Three charges, L = 1 with even parity, symmetric: a lower bound from the local energy, built term by term

Particles 1, 2 and 3 move with masses 1, 1 and 0.2 and charges −1, −1 and 4, and their centre of mass is at rest. The distances of 1 and 2 from 3 are a and b, and from each other u. Throughout, ∇² stands for Σ∇ᵢ²/mᵢ and ∇f·∇g for Σ∇ᵢf·∇ᵢg/mᵢ, summed over the moving particles. E is the lowest level with orbital angular momentum 1 and even parity whose spatial wave function is symmetric in 1 and 2. In units with ħ = 1, in which the Coulomb energy of unit charges at unit distance is 1,
  H = −∇²/2 + V, with V = −4/a − 4/b + 1/u.
A large variational calculation gives E ≈ −0.461745 (computed), and the continuum for this symmetry starts at −1/3 (the symmetry rules out s orbitals). The task is to prove a lower bound without a basis set.

Use Hylleraas's coordinates s = a + b, t = a − b and u. Let p = ab, and let c = (a² + b² − u²)/(2ab) be the cosine of the angle at 3. So V = 1/u − 4s/p, and the configurations are |t| ≤ u ≤ s. The Cartesian coordinates x₁, y₁, x₂, y₂ are measured from 3. The lowest state with angular momentum 0 about the z axis is unique and has no nodes beyond those that its symmetry forces, so it is χ times a function of s, t and u that is even in t, where χ = (x₁y₂ − y₁x₂)st. As ∇²χ = 0, ∇²(χf) = χΔf, where Δf = ∇²f + 2∇χ·∇f/χ. Then
  |∇s|² = 12 + 10c, |∇t|² = 12 − 10c, |∇u|² = 2, ∇s·∇t = 0, ∇s·∇u = s(1 − c)/u, ∇t·∇u = t(1 + c)/u, Δs = 24/s + 24s/p + 20c/s, Δt = 24/t − 24t/p − 20c/t, Δu = 12/u.

The local energy of φ = χ exp(−S) is
  W = Hφ/φ = V + ΔS/2 − |∇S|²/2.
For any state ψ of this form, integration by parts gives ⟨ψ|H − W|ψ⟩ = ∫|∇ψ − ψ∇φ/φ|²/2 ≥ 0, so E ≥ inf W (Barta's inequality). Here S must be finite inside the region. It may have cusps, but no kink across a surface, which would add a delta function to W. W is concave in the coefficients of S, so optimizing them is a convex problem with one constraint for each configuration, and only a few constraints are active. Adding a multiple of f to S changes W at the rate Δf/2 − ∇S·∇f. It can raise the best bound by at most its coefficient times the sum of these rates, weighted by the active constraints' Lagrange multipliers. Limits are for ε → 0⁺. Where W diverges, the constraint is that its leading coefficient is not negative, and the rates are those of that coefficient. The rates use the printed coefficients. Multipliers and optimized values are only computed. The multipliers add up to 1, apart from those where W diverges, and negligible ones are left out. “Proved” means that W ≥ the bound, with its denominators cleared, was verified rigorously for all configurations by Bernstein subdivision. Proved bounds are rounded down, and the gaps and their percentages come from the bounds and E as printed.

Start with S = αs + βu, for which
  W = 12α/s + (6β + 1)/u − 6α² − β² − αβs(1 − c)/u + 4(3α − 1)s/p + 10αc/s − 5α²c.
With β = 0 and α = 0.334, E ≥ −1.23 is proved, which leaves a gap of 0.77 to the computed E.
At the optimum, the active constraints are:
  (1) s = 2/ε, t = 1/ε, u = 1/ε (both far away, in line on the same side of 3): W → −11α² − β², multiplier 1
  (2) s = 20 + ε, t = 20, u = 20 (particle 2 at 3, in line on the same side of 3): εW → 24α − 8, multiplier 0.31

Each new term comes from a scan of simple ones, with constants sized from the variational wave function. Every candidate in turn is added, with all the coefficients roughly optimized, and one is picked by how much of the gap it closes, with a penalty for a long Δf. The other candidates shown are sampled afterwards, favouring those that gain, but leaving out any that beat it or nearly tie. Pairs of the candidates shown are tried too, though some may be skipped. A pair is kept only if it looks clearly better than those tried that include the term picked and have no tiny coefficient. The search also tries dropping a term that it added earlier, or changing any constant in it. These tries are reported only when they are adopted.

Round 1. About 100 candidates are tried for a term γf, including these:
  f = t²/u, Δf = −4t²(3 + c)/u³ + 12(6 − 5c)/u − 48t²/(up).
  f = ln(10 + a) + ln(10 + b), Δf = 24/(a(10 + a)) + 2(6 + 5c)/(s(10 + a)) + 2(6 − 5c)/(t(10 + a)) − 6/(10 + a)² + 24/(b(10 + b)) + 2(6 + 5c)/(s(10 + b)) + 2(5c − 6)/(t(10 + b)) − 6/(10 + b)².
  f = ln(30 + a) + ln(30 + b), Δf = 24/(a(30 + a)) + 2(6 + 5c)/(s(30 + a)) + 2(6 − 5c)/(t(30 + a)) − 6/(30 + a)² + 24/(b(30 + b)) + 2(6 + 5c)/(s(30 + b)) + 2(5c − 6)/(t(30 + b)) − 6/(30 + b)².
  f = t²/(s + u), Δf = 4(3s³u − 5s²t² − 99st²u + 30su³ + t⁴ + 10t²u²)/(su(s + u)(s² − t²)).
With all the coefficients optimized again:
  f | rates at (1), (2) | weighted sum | best γ | bound
  t²/u | 0, −48 | −15 | −0.018 | −1.03
  ln(10 + a) + ln(10 + b) | 0, 2.4 | 0.74 | 4.7 | −0.53
  ln(30 + a) + ln(30 + b) | 0, 0.8 | 0.25 | 13 | −0.57
  t²/(s + u) | 0.82, −30 | −8.5 | −0.033 | −1.04
Keep ln(10 + a) + ln(10 + b), so that S = αs + βu + γ(ln(10 + a) + ln(10 + b)).
With γ = 4.6, β = 0.14 and α = −0.006, E ≥ −0.526 is proved, which leaves a gap of 0.064.
At the optimum, the active constraint is:
  (1) s = 22.9, t = 13.7, u = 16.6 (61° apart as seen from 3): multiplier 1

Round 2. About 90 candidates are tried for a term δf, including these:
  f = u³/s², Δf = 12u(3 + c)/s² + 4u³(6 + 5c)/s⁴ − 48u³/(s²p).
  f = u², Δf = 28. It makes ε²W → −4δ² at s = 1/ε, t = 0, u = 1/ε, so δ = 0.
  f = t²u/(20 + s)², Δf = 4t²(4 + c)/(u(20 + s)²) + 12u(6 − 5c)/(20 + s)² − 48t²u/(p(20 + s)²) + 4st²(c − 1)/(u(20 + s)³) − 8t²u(6 + 5c)/(s(20 + s)³) − 48st²u/(p(20 + s)³) + 12t²u(6 + 5c)/(20 + s)⁴.
  f = t²/(20 + u), Δf = 12(6 − 5c)/(20 + u) − 48t²/(p(20 + u)) − 4t²(4 + c)/(u(20 + u)²) + 4t²/(20 + u)³.
  f = t²/(20 + s), Δf = 12(6 − 5c)/(20 + s) − 48t²/(p(20 + s)) − 4t²(6 + 5c)/(s(20 + s)²) − 24st²/(p(20 + s)²) + 4t²(6 + 5c)/(20 + s)³.
With all the coefficients optimized again:
  f | rate at (1) | best δ | bound
  u³/s² | 0.95 | 0.0073 | −0.520
  t²u/(20 + s)² | −0.13 | −0.052 | −0.519
  t²/(20 + u) | −0.60 | −0.061 | −0.494
  t²/(20 + s) | −0.46 | −0.045 | −0.509
Keep t²/(20 + u), so that S = αs + βu + γ(ln(10 + a) + ln(10 + b)) + δt²/(20 + u).
With δ = −0.06, γ = 2, β = 0.1 and α = 0.141, E ≥ −0.496 is proved, which leaves a gap of 0.034.
At the optimum, the active constraints are:
  (1) s = 26.3, t = 14.8, u = 17.8 (54° apart as seen from 3): multiplier 0.82
  (2) s = 9.2, t = 0, u = 9.2 (in line on opposite sides of 3): multiplier 0.18

Round 3. About 90 candidates are tried for a term ηf, including these:
  f = 1/(10 + s + u), Δf = −4(6 + 5c)/(s(10 + s + u)²) − 12/(u(10 + s + u)²) − 24s/(p(10 + s + u)²) + 4(7 + 5c)/(10 + s + u)³ + 4s(1 − c)/(u(10 + s + u)³).
  f = t²/(5 + u), Δf = 12(6 − 5c)/(5 + u) − 48t²/(p(5 + u)) − 4t²(4 + c)/(u(5 + u)²) + 4t²/(5 + u)³.
  f = u²/(100 + s)³, Δf = 28/(100 + s)³ + 12s(c − 1)/(100 + s)⁴ − 12u²(6 + 5c)/(s(100 + s)⁴) − 72su²/(p(100 + s)⁴) + 24u²(6 + 5c)/(100 + s)⁵.
  f = 1/(100 + s + u), Δf = −4(6 + 5c)/(s(100 + s + u)²) − 12/(u(100 + s + u)²) − 24s/(p(100 + s + u)²) + 4(7 + 5c)/(100 + s + u)³ + 4s(1 − c)/(u(100 + s + u)³).
One more from the sample is left out, because its weighted sum of rates is unreliable.
With all the coefficients optimized again:
  f | rates at (1), (2) | weighted sum | best η | bound
  1/(10 + s + u) | 0.00043, −0.0053 | −0.00060 | −41 | −0.481
  t²/(5 + u) | −0.78, 4.6 | 0.19 | 0.015 | −0.492
  u²/(100 + s)³ | 0.0000067, −0.0000090 | 0.0000039 | 3000 | −0.485
  1/(100 + s + u) | 0.000049, −0.00032 | −0.000017 | −1600 | −0.485
Keep 1/(10 + s + u), so that S = αs + βu + γ(ln(10 + a) + ln(10 + b)) + δt²/(20 + u) + η/(10 + s + u).
With η = −40, δ = −0.086, γ = 0.4, β = 0.09 and α = 0.202, E ≥ −0.4814 is proved, which leaves a gap of 0.020.
At the optimum, the active constraints are:
  (1) s = 23.3, t = 10.7, u = 15 (61° apart as seen from 3): multiplier 0.9
  (2) s = 13.9, t = 10, u = 13.9 (in line on opposite sides of 3): multiplier 0.1

Round 4. About 80 candidates are tried for a term ζf, including these:
  f = ln(20 + s), Δf = 4(6 + 5c)/(s(20 + s)) + 24s/(p(20 + s)) − 2(6 + 5c)/(20 + s)².
  f = u²/(20 + u), Δf = 28/(20 + u) − 20u/(20 + u)² + 4u²/(20 + u)³.
  f = ln(3 + s − u), Δf = 4(6 + 5c)/(s(3 + s − u)) − 12/(u(3 + s − u)) + 24s/(p(3 + s − u)) − 2(7 + 5c)/(3 + s − u)² + 2s(1 − c)/(u(3 + s − u)²).
Two more from the sample are left out, because their weighted sums of rates are unreliable.
With all the coefficients optimized again:
  f | rates at (1), (2) | weighted sum | best ζ | bound
  ln(20 + s) | −0.0225, 0.192 | −0.0011 | no gain (meaning under about 1% of what is left to gain)
  u²/(20 + u) | 0.045, −0.20 | 0.021 | 0.17 | −0.4788
  ln(3 + s − u) | −0.14, 2.3 | 0.10 | 0.018 | −0.4796
Keep u²/(20 + u), so that S = αs + βu + γ(ln(10 + a) + ln(10 + b)) + δt²/(20 + u) + η/(10 + s + u) + ζu²/(20 + u).
With ζ = 0.2, η = −30, δ = −0.08, γ = 0.6, β = −0.06 and α = 0.194, E ≥ −0.4794 is proved, which leaves a gap of 0.018.
At the optimum, the active constraints are:
  (1) s = 23.3, t = 13.3, u = 16.2 (58° apart as seen from 3): multiplier 0.87
  (2) s = 1/ε + 40, t = 1/ε, u = 1/ε + 40 (particle 1 far away, in line on opposite sides of 3): multiplier 0.07
  (3) s = 13, t = 9, u = 13 (in line on opposite sides of 3): multiplier 0.06
Constraint (2) lies on s = 1/ε + ℓ, t = 1/ε, u = 1/ε + ℓ for some ℓ, where
  W → 8(3α − 6δ − 1)/ℓ + 24γ/(ℓ(10 + 0.5ℓ)) − 3γ/(10 + 0.5ℓ)² − (α + β − δ + ζ + 0.5γ/(10 + 0.5ℓ))² − 11(2δ − 0.5γ/(10 + 0.5ℓ))².

Round 5. Try other constants in the term t²/(20 + u), written as t²/(k + u):
  k = 3: −0.4906
  k = 10: −0.4744
  k = 50: −0.5078
  k = 100: −0.5191
Keep k = 10, so that S = αs + βu + γ(ln(10 + a) + ln(10 + b)) + δt²/(10 + u) + η/(10 + s + u) + ζu²/(20 + u).
With ζ = 0.37, η = −40, δ = −0.062, γ = 0.53, β = −0.166 and α = 0.1924, E ≥ −0.4748 is proved, which leaves a gap of 0.013.

So far, S = 0.1924s − 0.166u + 0.53(ln(10 + a) + ln(10 + b)) − 0.062t²/(10 + u) − 40/(10 + s + u) + 0.37u²/(20 + u)
gives E ≥ −0.4748. The gap is 1.7% of the first one, and 10% of the binding energy. Optimized, all the terms give −0.4744, and leaving out one that was added earlier would give:
  without ln(10 + a) + ln(10 + b): −0.493
  without t²/(10 + u): −0.520
  without 1/(10 + s + u): −0.489

The search went further. Those steps are left out, as each gained little or was not proved, but they did lead to a better bound. The best one proved is E ≥ −0.4726, which leaves a gap of 0.011, and comes from
  S = 0.1951s − 0.165u + 0.13(ln(10 + a) + ln(10 + b)) − 0.068t²/(10 + u) − 12/(10 + s + u) + 0.38u²/(20 + u) + ln(10 + s).